Stacking of close-packed layers, with J₁, J₂, J₄ and K

An infinite stack of close-packed layers has each layer in position A, B or C, unlike the one below. Let σᵢ = +1 if the step to layer i is A→B, B→C or C→A, and −1 otherwise. The energy is the sum over i of w = −J₁σᵢ₋₁σᵢ − J₂σᵢ₋₂σᵢ − J₄σᵢ₋₄σᵢ − Kσᵢ₋₅σᵢ₋₃σᵢ₋₂σᵢ. Bound the least energy per layer, E₀, over all sequences, for (J₁, J₂, J₄, K) = (−2, −2, −1, −2), (4, −6, −3, 4) and (−2, −5, −5, −5).

Call a layer h if its two neighbours have the same position, and c otherwise. Then σ changes sign exactly at the h layers, so the letters fix every term. A sequence is a walk v → v′ on 16 states, the last four symbols, and w(x) is the cost of appending x. For any function u, u(v′) − u(v) telescopes, so E₀ ≥ min [w + u(v′) − u(v)] over all steps. Any cycle's mean cost is an upper bound, and the best u reaches the minimum mean cycle.

For (−2, −2, −1, −2), no step is cheaper than appending h to cccc, so E₀ ≥ −2 − 2 − 1 − 2 = −7. Howard's policy iteration chooses one step p from each state, at first the cheapest. It keeps the best cycle, reroutes the states that miss it, and solves u(v) = w − (cycle mean) + u(v′) along p. The next round takes the steps of least w + u(v′). The table gives each round's p, after rerouting, and its u.

v | w(c) | w(h) | p₁ | u₁ | p₂ | u₂
cccc | 7 | −7 | h | −48/7 | h | −48/7
ccch | −3 | 3 | c | −18/7 | c | −18/7
cchc | 5 | −5 | h | −16/7 | h | −16/7
cchh | −1 | 1 | c | 34/7 | h | 30/7
chcc | 1 | −1 | h | 58/7 | c | 6/7
chch | 3 | −3 | h | 0 | h | 0
chhc | 3 | −3 | h | 22/7 | h | 22/7
chhh | 1 | −1 | h | 4/7 | h | 4/7
hccc | 3 | −3 | h | −20/7 | h | −20/7
hcch | 1 | −1 | h | 46/7 | c | 10/7
hchc | 1 | −1 | h | 12/7 | h | 12/7
hchh | 3 | −3 | h | 2/7 | h | 2/7
hhcc | 5 | −5 | h | 30/7 | h | −6/7
hhch | −1 | 1 | c | 24/7 | c | 24/7
hhhc | 7 | −7 | h | −6/7 | h | −6/7
hhhh | −3 | 3 | c | −8/7 | c | −8/7

Gaps are relative to the full range of the energy per layer, from the minimum to the maximum mean cycle, 68/7.
Round 1: repeating (hhhchch) = 14H gives E₀ ≤ −19/7. The worst step, chcc → hccc, gives E₀ ≥ 1 − 20/7 − 58/7 = −71/7, a gap of 76%.
Round 2: repeating (hhhchch) = 14H gives E₀ ≤ −19/7. Take u = u₂. Then no excess Δ = w + u(v′) − u(v) + 19/7 is negative:

v | u | Δ(c) | Δ(h)
cccc | −48/7 | 68/7 | 0
ccch | −18/7 | 0 | 88/7
cchc | −16/7 | 76/7 | 0
cchh | 30/7 | 4/7 | 0
chcc | 6/7 | 0 | 16/7
chch | 0 | 52/7 | 0
chhc | 22/7 | 12/7 | 0
chhh | 4/7 | 16/7 | 0
hccc | −20/7 | 12/7 | 0
hcch | 10/7 | 0 | 32/7
hchc | 12/7 | 20/7 | 0
hchh | 2/7 | 60/7 | 0
hhcc | −6/7 | 40/7 | 0
hhch | 24/7 | 0 | 4/7
hhhc | −6/7 | 68/7 | 0
hhhh | −8/7 | 0 | 40/7

Δ vanishes along hhhh → hhhc → hhch → hchc → chch → hchh → chhh → hhhh, which repeats (chchhhh), the polytype 14H with layers ABCBABABACABAB, so E₀ = (3J₁ + J₂ + J₄ + 5K)/7 = −19/7. No other cycle ties. A cheapest fault, …(chchhhh) chhhh (chchhhh)…, pays 4/7 on hhch → hchh. Now vary J₂ alone. As E₀ is concave, certificates at the crossings and limits (not shown) prove the whole table.

a ground state | E₀ | range
(ch) = 4H | 3 + J₂ | J₂ ≤ −7
(chchhh) = 6H | (J₂ − 5)/3 | −7 ≤ J₂ ≤ −4
(chchhhh) = 14H | (J₂ − 17)/7 | −4 ≤ J₂ ≤ −5/3
(chhhh) = 15R | (−15 − J₂)/5 | −5/3 ≤ J₂ ≤ 5
(h) = 2H | 1 − J₂ | J₂ ≥ 5

For (4, −6, −3, 4), no step is cheaper than appending c to chhh, so E₀ ≥ −4 − 6 − 3 − 4 = −17.

v | w(c) | w(h) | p₁ | u₁ | p₂ | u₂ | p₃ | u₃
cccc | 1 | −1 | h | 20/3 | h | 20/3 | h | 20/3
ccch | −9 | 9 | c | −2/3 | c | −2/3 | c | −2/3
cchc | −5 | 5 | c | 0 | c | 0 | c | 0
cchh | −3 | 3 | c | 18 | c | 18 | h | 14
chcc | 3 | −3 | h | −10/3 | h | −10/3 | h | −10/3
chch | −11 | 11 | c | 16/3 | c | 16/3 | c | 16/3
chhc | 9 | −9 | h | 38/3 | h | 38/3 | h | 38/3
chhh | −17 | 17 | c | 12 | c | 8/3 | c | 8/3
hccc | 9 | −9 | h | −4/3 | h | −4/3 | h | −4/3
hcch | −17 | 17 | c | −26/3 | c | −26/3 | c | −26/3
hchc | 3 | −3 | c | 8 | c | 8 | c | 8
hchh | −11 | 11 | c | 10 | c | 10 | c | 10
hhcc | −5 | 5 | c | 2 | c | 2 | c | 2
hhch | −3 | 3 | c | 40/3 | c | 40/3 | c | 40/3
hhhc | 1 | −1 | h | 62/3 | c | 34/3 | c | 34/3
hhhh | −9 | 9 | c | 20 | c | 32/3 | c | 32/3

Gaps are relative to the full range, 52/3.
Round 1: repeating (chc) = 6H gives E₀ ≤ −25/3. The worst step, hhhc → hhcc, gives E₀ ≥ 1 + 2 − 62/3 = −53/3, a gap of 54%.
Round 2: repeating (chc) = 6H gives E₀ ≤ −25/3. The worst step, cchh → chhh, gives E₀ ≥ 3 + 8/3 − 18 = −37/3, a gap of 23%.
Round 3: repeating (chc) = 6H gives E₀ ≤ −25/3. Take u = u₃. Then no excess Δ = w + u(v′) − u(v) + 25/3 is negative:

v | u | Δ(c) | Δ(h)
cccc | 20/3 | 28/3 | 0
ccch | −2/3 | 0 | 32
cchc | 0 | 0 | 56/3
cchh | 14 | 4 | 0
chcc | −10/3 | 40/3 | 0
chch | 16/3 | 0 | 24
chhc | 38/3 | 20/3 | 0
chhh | 8/3 | 0 | 100/3
hccc | −4/3 | 76/3 | 0
hcch | −26/3 | 0 | 48
hchc | 8 | 0 | 8/3
hchh | 10 | 0 | 12
hhcc | 2 | 0 | 8/3
hhch | 40/3 | 0 | 8
hhhc | 34/3 | 0 | 28/3
hhhh | 32/3 | 0 | 52/3

Δ vanishes along hcch → cchc → chcc → hcch, which repeats (cch), the polytype 6H with layers ABCACB, so E₀ = (J₂ + J₄ − J₁ − 3K)/3 = −25/3. No other cycle ties. A cheapest fault, …(cch) ccchcch (cch)…, pays 40/3 on chcc → hccc. Now vary K alone.

a ground state | E₀ | range
(cccchchhhhch) = 36R | K − 1 | K ≤ −7
(cccchch) = 7H | (5K − 21)/7 | −7 ≤ K ≤ −7/2
(ccchch) = 18R | (K − 13)/3 | −7/2 ≤ K ≤ −2
(ccch) = 8H | −5 | −2 ≤ K ≤ 2/3
(cch) = 6H | (−13 − 3K)/3 | K ≥ 2/3

For (−2, −5, −5, −5), no step is cheaper than appending h to cccc, so E₀ ≥ −2 − 5 − 5 − 5 = −17.

v | w(c) | w(h) | p₁ | u₁
cccc | 17 | −17 | h | −10
ccch | −13 | 13 | c | 0
cchc | 7 | −7 | h | 6
cchh | −3 | 3 | c | 16
chcc | −3 | 3 | c | 4
chch | 7 | −7 | h | 6
chhc | 7 | −7 | h | 12
chhh | −3 | 3 | c | 6
hccc | 7 | −7 | h | 0
hcch | −3 | 3 | c | 10
hchc | −3 | 3 | c | 8
hchh | 7 | −7 | h | 6
hhcc | 7 | −7 | h | 10
hhch | −3 | 3 | c | 12
hhhc | 17 | −17 | h | 2
hhhh | −13 | 13 | c | −4

Round 1: repeating (chhhchccch) = 20H gives E₀ ≤ −7. Take u = u₁. Then no excess Δ = w + u(v′) − u(v) + 7 is negative:

v | u | Δ(c) | Δ(h)
cccc | −10 | 24 | 0
ccch | 0 | 0 | 36
cchc | 6 | 12 | 0
cchh | 16 | 0 | 0
chcc | 4 | 0 | 16
chch | 6 | 16 | 0
chhc | 12 | 12 | 0
chhh | 6 | 0 | 0
hccc | 0 | 4 | 0
hcch | 10 | 0 | 16
hchc | 8 | 0 | 8
hchh | 6 | 20 | 0
hhcc | 10 | 4 | 0
hhch | 12 | 0 | 4
hhhc | 2 | 32 | 0
hhhh | −4 | 0 | 20

Δ vanishes along hhch → hchc → chcc → hccc → ccch → cchc → chch → hchh → chhh → hhhc → hhch, which repeats (ccchchhhch), the polytype 20H with layers ABCABACACABACBABCBCB, so E₀ = (J₂ + 3J₄ + 3K)/5 = −7. Other cycles, such as (ccchchhhhch) = 33R, have no excess either. In all, 12 steps on 11 states lie on such cycles. The largest eigenvalue of their adjacency matrix is the root 1.0683 of x¹¹ − x − 1, whose logarithm, 0.066, is the residual entropy per layer. Now vary K alone.

a ground state | E₀ | range
(cccchchhhhch) = 36R | (3K − 5)/3 | K ≤ −41/6
(ccchchhhhch) = 33R | (9K − 32)/11 | −41/6 ≤ K ≤ −5
(ccchchhhch) = 20H | (3K − 20)/5 | −5 ≤ K ≤ −10/3
(chhh) = 8H | −6 | −10/3 ≤ K ≤ 2
(chh) = 9R | −4 − K | K ≥ 2